Choosing moments to bound the energy of an acyclic C₁₄H₁₆ non-Kekulé diradical in the Hubbard model

The molecule is C₁₄H₁₆, with the SMILES [CH2]C(=C)C=CC(=CC(=C)C=C)C([CH2])=C. Its 14 carbons, numbered in that order, have one π orbital each, and the 13 bonds are 1–2–3, 4–5–6–7–8–9, 10–11, 12–13, 2–4, 6–12, 8–10 and 12–14. The Hamiltonian is H = −t Σ hᵢⱼ + U Σ nᵢ↑nᵢ↓, where hᵢⱼ = Σσ (c†ᵢσ cⱼσ + h.c.) hops along a bond. Here t = 1 and U = 3, so energies are in units of t.

E₀ is the lowest energy of this finite lattice model with 14 π electrons. Which of 10 families of constraints raise a lower bound on it most cheaply?

Bounds are rounded outwards (lower ones down, upper ones up), and in the table of candidates, shares between 1.5% and 2% are rounded down. Unless stated otherwise, gaps and percentages come from the printed numbers.

The Hückel levels are ±2.196, ±1.848, ±1.702, ±1.076, ±0.765, ±0.352 and 0 (twice), so 14 free electrons leave an open shell, with two in the two orbitals at 0, at a total of −15.88. With the interaction, the best determinant found, with Sᶻ = 1, gives E₀ ≤ −7.5352, and a matrix-product state of bond dimension 200 gives E₀ ≤ −8.6886. Their difference, 1.1534, serves as the correlation energy.

A ground state makes the matrix ⟨A†B⟩ positive semidefinite for A, B in any list of operators, and has ⟨A†(Σnᵢ − 14)⟩ = 0, so the least ⟨H⟩ under these conditions is a lower bound. The first list has 1, cᵢσ, nᵢ, nᵢ↑nᵢ↓, cᵢ↑cᵢ↓, the spins Sᵢ and their adjoints. Averaging over spin rotations, particle–hole conjugation and the four permutations of the atoms that preserve H leaves 320 unknown moments, and the bound is −15.8772, which up to rounding is no better than dropping the interaction. No state has the optimal moments found. They make atom 2 empty, single and double with probabilities p₀ = 0.000, p₁ = 1.000 and p₂ = 0.000, for which Cauchy–Schwarz limits √(⟨h₁₂⟩² + ⟨h₂₃⟩² + ⟨h₂₄⟩²) to √(8p₁)(√p₀ + √p₂) = 0.00, yet they have √(1.284² + 1.284² + 0.824²) = 1.99.

At atom 2 the equations of motion are
  [c₂↑, H] = −c₁↑ − c₃↑ − c₄↑ + 3n₂↓c₂↑,
  [n₂↓c₂↑, H] = 3n₂↓c₂↑ − (n₂↓c₁↑ − S⁻₂c₁↓ + c†₁↓c₂↑c₂↓) − (n₂↓c₃↑ − S⁻₂c₃↓ + c†₃↓c₂↑c₂↓) − (n₂↓c₄↑ − S⁻₂c₄↓ + c†₄↓c₂↑c₂↓).
They suggest some of these 10 candidates, each taken together with adjoints, spin-rotated images and i ↔ j:
- Hubbard operators: nᵢ↓cᵢ↑ on the 14 atoms
- bond hops: c†ᵢσ cⱼσ′ on the 13 bonds
- spin-dressed electrons: Sᶻᵢcⱼ↑ + S⁻ᵢcⱼ↓ on the 13 bonds
- charge-dressed electrons: nᵢcⱼ↑ on the 13 bonds
- exchange operators: Sᵢ·Sⱼ on the 13 bonds
- spin-dressed Hubbard operators: Sᶻᵢ(nⱼ↓ − ½)cⱼ↑ + S⁻ᵢ(nⱼ↑ − ½)cⱼ↓ on the 13 bonds
- distant spin dressings: Sᶻᵢcₖ↑ + S⁻ᵢcₖ↓ on the 16 pairs i, k two bonds apart
- distant pair dressings: c†ₖ↓cᵢ↑cᵢ↓ on the 16 pairs i, k two bonds apart
- two-site density matrices: ρ ⪰ 0 on the 13 bonds
- four-site density matrices: ρ ⪰ 0 on the 19 connected sets of four

Each round tries every candidate left. The table gives the share of the remaining gap that it closes, and in brackets the moments that it adds. Of those that close at least 2% and a third of the round's largest share, the best per added moment is kept. A row ends when its family is kept, and too large means over 3500 moments. We stop after six rounds. Figures for sets whose bounds aren't printed use unrounded values.

candidate | round 1 | round 2 | round 3 | round 4 | round 5 | round 6
Hubbard operators | 85% (98) | 76% (87)
bond hops | 84% (326) | 76% (326) | 18% (326) | 20% (312) | 1.7% (286) | 1% (286)
spin-dressed electrons | 0% (223) | 48% (212) | 58% (324)
charge-dressed electrons | 62% (223) | 40% (212) | 19% (324) | 8% (496) | 7% (688) | 7% (860)
exchange operators | 0% (169) | 0% (169) | 0% (169) | 0% (169) | 0% (169) | 0% (129)
spin-dressed Hubbard operators | 0% (249) | 15% (238) | 25% (324) | 37% (484) | 27% (702)
distant spin dressings | 0% (285) | 16% (285) | 42% (415) | 59% (655)
distant pair dressings | 0% (306) | 7% (306) | 5% (436) | 2% (678) | 1.9% (1014) | 4% (1206)
two-site density matrices | 38% (11)
four-site density matrices | too large | too large | too large | too large | too large | too large

round | added | moments | largest block | seconds for the kept set | E₀ ≥ | gap/correlation energy
1 | two-site density matrices | 331 | 13 | 0.4 | −13.1151 | 384%
2 | Hubbard operators | 418 | 24 | 0.4 | −9.7720 | 94%
3 | spin-dressed electrons | 742 | 46 | 0.9 | −9.1415 | 39%
4 | distant spin dressings | 1397 | 72 | 2.6 | −8.8763 | 16%
5 | spin-dressed Hubbard operators | 2099 | 94 | 7.1 | −8.8258 | 12%
6 | charge-dressed electrons | 2959 | 116 | 16 | −8.8168 | 11%

The spin-dressed electrons work together with the two-site density matrices: they raise the bound by under 0.001 in round 1, but by 2.104 in round 2. Once the Hubbard operators are in, the gain from bond hops falls from 3.363 to 0.191. Leaving one family out of the final set multiplies its gap by 1.06 (two-site density matrices), 5.4 (Hubbard operators), 1.87 (spin-dressed electrons), 2.0 (distant spin dressings), 1.36 (spin-dressed Hubbard operators) and 1.07 (charge-dressed electrons).

Here are some uncertified moments of the optima found, beside the symmetry-averaged trial state's. Some spin correlations are left out.

moment | round 1 | round 2 | round 6 | trial state
⟨n₁↑n₁↓⟩ | 0.046 | 0.056 | 0.074 | 0.077
⟨n₂↑n₂↓⟩ | 0.047 | 0.145 | 0.152 | 0.151
⟨n₄↑n₄↓⟩ | 0.061 | 0.102 | 0.127 | 0.128
⟨n₅↑n₅↓⟩ | 0.061 | 0.112 | 0.130 | 0.132
⟨n₆↑n₆↓⟩ | 0.047 | 0.126 | 0.149 | 0.151
⟨n₇↑n₇↓⟩ | 0.047 | 0.098 | 0.126 | 0.130
⟨n₈↑n₈↓⟩ | 0.047 | 0.138 | 0.150 | 0.150
⟨h₁₂⟩ | 1.152 | 1.115 | 1.068 | 1.088
⟨h₂₄⟩ | 1.152 | 0.870 | 0.820 | 0.745
⟨h₄₅⟩ | 1.302 | 1.229 | 1.312 | 1.353
⟨h₅₆⟩ | 1.153 | 0.972 | 0.882 | 0.821
⟨h₆₇⟩ | 1.167 | 1.083 | 1.189 | 1.241
⟨h₆,₁₂⟩ | 0.973 | 0.770 | 0.738 | 0.686
⟨h₇₈⟩ | 1.139 | 0.951 | 0.886 | 0.813
⟨S₁·S₂⟩ | – | – | −0.292 | −0.302
⟨S₂·S₄⟩ | – | – | −0.160 | −0.126
⟨S₄·S₅⟩ | – | – | −0.405 | −0.413
⟨S₅·S₆⟩ | – | – | −0.191 | −0.151
⟨S₆·S₇⟩ | – | – | −0.335 | −0.344
⟨S₆·S₁₂⟩ | – | – | −0.122 | −0.100

With the multipliers checked in interval arithmetic, the families kept give −8.8168 ≤ E₀ ≤ −8.6886. For other values of U, here is the bracket with the first list and Hubbard operators, and the share of it that one more family closes. Families that would need 1800 moments or more in the original model are left out.

U | 1 | 2 | 4 | 8 | 16
E₀ ≤ | −12.923 | −10.546 | −7.264 | −4.173 | −2.176
E₀ ≥ | −13.273 | −11.305 | −8.553 | −5.525 | −3.093
bond hops | 2% | 8% | 13% | 10% | 6%
spin-dressed electrons | 62% | 59% | 57% | 58% | 60%
charge-dressed electrons | 15% | 17% | 19% | 20% | 17%
exchange operators | 0% | 0% | 0% | 0% | 0%
spin-dressed Hubbard operators | 14% | 19% | 28% | 52% | 63%
distant spin dressings | 64% | 52% | 36% | 23% | 11%
distant pair dressings | 16% | 7% | 3% | 1% | 0.1%
two-site density matrices | 0% | 0% | 0% | 0% | 0%